Two electrons and a fixed charge of −0.5 in a trap, lowest ¹Pᵉ state: a two-sided bound from Temple's inequality, and the terms that raise the lower bound

Electrons 1 and 2 move around a fixed centre of charge −0.5. Their distances from it are a and b, and from each other u, and ∇ acts on the coordinates of both. A harmonic trap of frequency 0.6 pulls both towards the centre. E is the lowest level with orbital angular momentum 1 and even parity whose spatial wave function is symmetric in 1 and 2. In atomic units
  H = −∇²/2 + V, with V = 1/(2a) + 1/(2b) + 1/u + 9a²/50 + 9b²/50.
The task is to bound E from both sides, without a basis set. Proved bounds are rounded outwards at each step, starting from unrounded values. The window and the final percentages come from the printed energies, and a number after “at most” is rounded up.

Use Hylleraas's coordinates s = a + b, t = a − b and u. Let p = ab, and let c = (a² + b² − u²)/(2ab) be the cosine of the angle at the centre. So V = 1/u + s/(2p) + 9s²/100 + 9t²/100, and the configurations are |t| ≤ u ≤ s. The Cartesian coordinates x₁, y₁, x₂, y₂ are measured from the centre. The lowest state with angular momentum 0 about the z axis is unique and has no nodes beyond those that its symmetry forces, so it is χ times a function of s, t and u that is even in t, where χ = (x₁y₂ − y₁x₂)st. As ∇²χ = 0, ∇²(χf) = χΔf, where Δf = ∇²f + 2∇χ·∇f/χ. Then
  |∇s|² = 2, |∇t|² = 2, |∇u|² = 2, ∇s·∇t = 0, ∇s·∇u = s(1 − c)/u, ∇t·∇u = t(1 + c)/u, Δs = 4/s + 4s/p, Δt = 4/t − 4t/p, Δu = 12/u.

Let E₁ be the next level among states of this form, or the start of their continuum if there is none. On these states (H − E)(H − E₁) ≥ 0, as no level lies between. For a trial state with mean ⟨H⟩ < E₁ and variance σ² = ⟨H²⟩ − ⟨H⟩², that gives
  ⟨H⟩ − σ²/(E₁ − ⟨H⟩) ≤ E ≤ ⟨H⟩ (Temple's inequality).
E₁ may be replaced by a proved lower bound that is still above ⟨H⟩, but not by a variational estimate, which is too high. So first bound E₁ from below.

Leaving out the nonnegative terms 1/(2a) + 1/(2b) + 1/u can only lower each level. What is left is K = −∇²/2 + 9a²/50 + 9b²/50. This is an oscillator of frequency 0.6 in six dimensions, in which the two lowest states of this symmetry have 4 and 6 quanta. This proves E₁ ≥ 5.4.

So use E₁ ≥ 5.4. Now take ψ = χP exp(−S). For any function g,
  H(χg exp(−S)) = χ(Wg + ∇S·∇g − Δg/2) exp(−S), with W = V + ΔS/2 − |∇S|²/2.
The variance is the mean square of Hψ/ψ − ⟨H⟩, the deviation of the local energy. Each round shows how much of it lies in a few regions, but chooses its term by scanning a fixed list of 31 terms for P and 4 for S. A constant in a denominator is tried at two values, and the better is used. Terms are ranked by the lower bound that they give. The best term, one of the next four, the one with the lowest ⟨H⟩ and a few drawn at random are shortlisted and optimized more thoroughly, and the best of them is kept. A large variational calculation, which is no part of the proof, is done first to set the regions and the constants, to measure gains and to judge when to stop.
The tables below are only computed. Those of the shortlists use unrounded values, and leave out near-ties with the best. For each state that is kept, P is optimized again after S is rounded, and ⟨H⟩ and σ² are enclosed by quadrature with rigorous error bounds.

Start with S = 0.135(s² + t²) and P = 1.
Then ⟨H⟩ ≈ 5.06119 and σ² ≤ 0.0240. Temple's correction is at most 0.0240/0.338 ≤ 0.0711, which proves 4.9900 ≤ E ≤ 5.0612.

Round 1. Of six regions, which may overlap, those with the most variance are:
  region | probability | share of σ² | mean deviation there
  u < 2.5 | 15% | 28% | 0.13
  min(a, b) < 1 | 13% | 51% | 0.23
  s < 4 | 22% | 47% | 0.08
With S = α(s² + t²), some shortlisted terms for P have these values of ∇S·∇g − Δg/2:
  g = t⁶: −42t⁴ + 12t⁶/p + 24αt⁶
  g = su: s(c − 7)/u − 2u/s − 2su/p + 2αs³(1 − c)/u + 2αst²(1 + c)/u + 4αsu
  g = t²u/s²: −2t²(3 + 2c)/(s²u) − 6u/s² − 2t²u/s⁴ + 8t²u/(s²p) + 2αt⁴(1 + c)/(s²u) + 2αt²(1 − c)/u
With all the parameters optimized again for each shortlisted term:
  term | its coefficient | ⟨H⟩ | σ² | lower bound
  u/(10 + u) in P | 2.3 | 5.05649 | 0.0166 | 5.0082
  t⁶ in P | −0.000038 | 5.06021 | 0.0211 | 4.9980
  t²/(2 + u) in P | −0.10 | 5.05753 | 0.0119 | 5.0227
  su in P | 0.065 | 5.05478 | 0.00596 | 5.0375
  t²u/s² in P | −0.072 | 5.05873 | 0.0129 | 5.0210
  s in S | −0.19 | 5.05612 | 0.00671 | 5.0366
Keep su in P. Rounded, S = 0.155(s² + t²) and P = 1 + 0.06su.
Then ⟨H⟩ ≈ 5.05453 and σ² ≤ 0.00595. Temple's correction is at most 0.00595/0.345 ≤ 0.0173, which proves 5.0372 ≤ E ≤ 5.0546.

Round 2. Of six regions, which may overlap, those with the most variance are:
  region | probability | share of σ² | mean deviation there
  u < 2.5 | 12% | 45% | −0.05
  min(a, b) < 1 | 12% | 46% | 0.11
  s < 4 | 22% | 40% | 0.03
With S = α(s² + t²), some shortlisted terms for P have these values of ∇S·∇g − Δg/2:
  g = s²: −6 − 4s²/p + 8αs²
  g = su²: 2s(c − 8) − 2u²/s − 2su²/p + 4αs³(1 − c) + 4αst²(1 + c) + 4αsu²
  g = u³/s²: −6u(3 + c)/s² − 2u³/s⁴ + 4u³/(s²p) + 6αt²u(1 + c)/s² − 8αu³/s² + 6αu(1 − c)
With all the parameters optimized again for each shortlisted term:
  term | its coefficient | ⟨H⟩ | σ² | lower bound
  s² in P | 0.031 | 5.052025 | 6.06×10⁻⁴ | 5.05028
  s in S | −0.13 | 5.052294 | 0.00112 | 5.04907
  su² in P | −0.0059 | 5.053179 | 0.00427 | 5.0409
  u³/s² in P | −0.060 | 5.053279 | 0.00374 | 5.04249
  1/(5 + 0.5s + 0.5t) + 1/(5 + 0.5s − 0.5t) in P | −2.0 | 5.052047 | 4.99×10⁻⁴ | 5.05061
Keep 1/(5 + 0.5s + 0.5t) + 1/(5 + 0.5s − 0.5t) in P, although s² in P gives a lower ⟨H⟩. Rounded, S = 0.153(s² + t²) and P = 1 + 0.013su − 2(1/(5 + 0.5s + 0.5t) + 1/(5 + 0.5s − 0.5t)).
Then ⟨H⟩ ≈ 5.052045 and σ² ≤ 5.01×10⁻⁴. Temple's correction is at most 5.01×10⁻⁴/0.347 ≤ 0.00145, which proves 5.05059 ≤ E ≤ 5.05205.

Round 3. Of six regions, which may overlap, those with the most variance are:
  region | probability | share of σ² | mean deviation there
  u < 2.5 | 13% | 43% | 0.004
  s < 4 | 21% | 47% | −0.005
  c > 0.6 | 8% | 37% | 0.003
With S = α(s² + t²), some shortlisted terms for P have these values of ∇S·∇g − Δg/2:
  g = s³: −12s − 6s³/p + 12αs³
  g = u³/s: −3u(7 + c)/s + 2u³/(sp) + 6αsu(1 − c) + 6αt²u(1 + c)/s − 4αu³/s
  g = 1/(2 + s): 2/(s(2 + s)²) + 2s/(p(2 + s)²) − 4αs/(2 + s)² − 2/(2 + s)³
With all the parameters optimized again for each shortlisted term:
  term | its coefficient | ⟨H⟩ | σ² | lower bound
  s³ in P | 0.00058 | 5.051970 | 2.90×10⁻⁴ | 5.05114
  u³/s in P | −0.0011 | 5.052017 | 4.60×10⁻⁴ | 5.05070
  u/(2 + s) in P | 0.078 | 5.051973 | 3.24×10⁻⁴ | 5.05104
  1/(2 + s) in P | 0.33 | 5.052036 | 4.42×10⁻⁴ | 5.05076
Keep s³ in P. Rounded, S = 0.156(s² + t²) and P = 1 + 0.017su − 1.8(1/(5 + 0.5s + 0.5t) + 1/(5 + 0.5s − 0.5t)) + 0.0006s³.
Then ⟨H⟩ ≈ 5.0519816 and σ² ≤ 2.98×10⁻⁴. Temple's correction is at most 2.98×10⁻⁴/0.348 ≤ 8.57×10⁻⁴, which proves 5.051124 ≤ E ≤ 5.051982.

Round 4. Of six regions, which may overlap, those with the most variance are:
  region | probability | share of σ² | mean deviation there
  u < 2.5 | 13% | 37% | 0.002
  s < 4 | 21% | 50% | −0.007
  c > 0.6 | 8% | 33% | −0.002
With S = α(s² + t²), some shortlisted terms for P have these values of ∇S·∇g − Δg/2:
  g = u: −6/u + 2αs²(1 − c)/u + 2αt²(1 + c)/u
  g = t⁴: −20t² + 8t⁴/p + 16αt⁴
  g = st²: −6s − 2t²/s + 2st²/p + 12αst²
With all the parameters optimized again for each shortlisted term:
  term | its coefficient | ⟨H⟩ | σ² | lower bound
  u in P | 0.030 | 5.0518831 | 7.39×10⁻⁵ | 5.051671
  t⁴ in P | no gain (meaning under about 1% of what is left to gain)
  u/(10 + u) in P | 0.38 | 5.0518735 | 4.26×10⁻⁵ | 5.051751
  t²/(10 + u) in P | 0.011 | 5.0519555 | 2.77×10⁻⁴ | 5.051160
  st² in P | 0.00034 | 5.0519476 | 2.66×10⁻⁴ | 5.051182
Keep u/(10 + u) in P. Rounded, S = 0.155(s² + t²) and P = 1 + 0.01su − 1.96(1/(5 + 0.5s + 0.5t) + 1/(5 + 0.5s − 0.5t)) + 0.00073s³ + 0.38u/(10 + u).
Then ⟨H⟩ ≈ 5.0518743 and σ² ≤ 4.34×10⁻⁵. Temple's correction is at most 4.34×10⁻⁵/0.348 ≤ 1.25×10⁻⁴, which proves 5.051749 ≤ E ≤ 5.051875.
In one more round, the computed lower bound comes within the search's tolerance of the large calculation's E, and the search stops without proving it.

The window is 1.3×10⁻⁴ wide. The large variational calculation gives E ≈ 5.051863 and E₁ ≤ 6.16 (computed). So 90% of the window lies below E, and a better bound on E₁ could cut Temple's correction by at most 69%.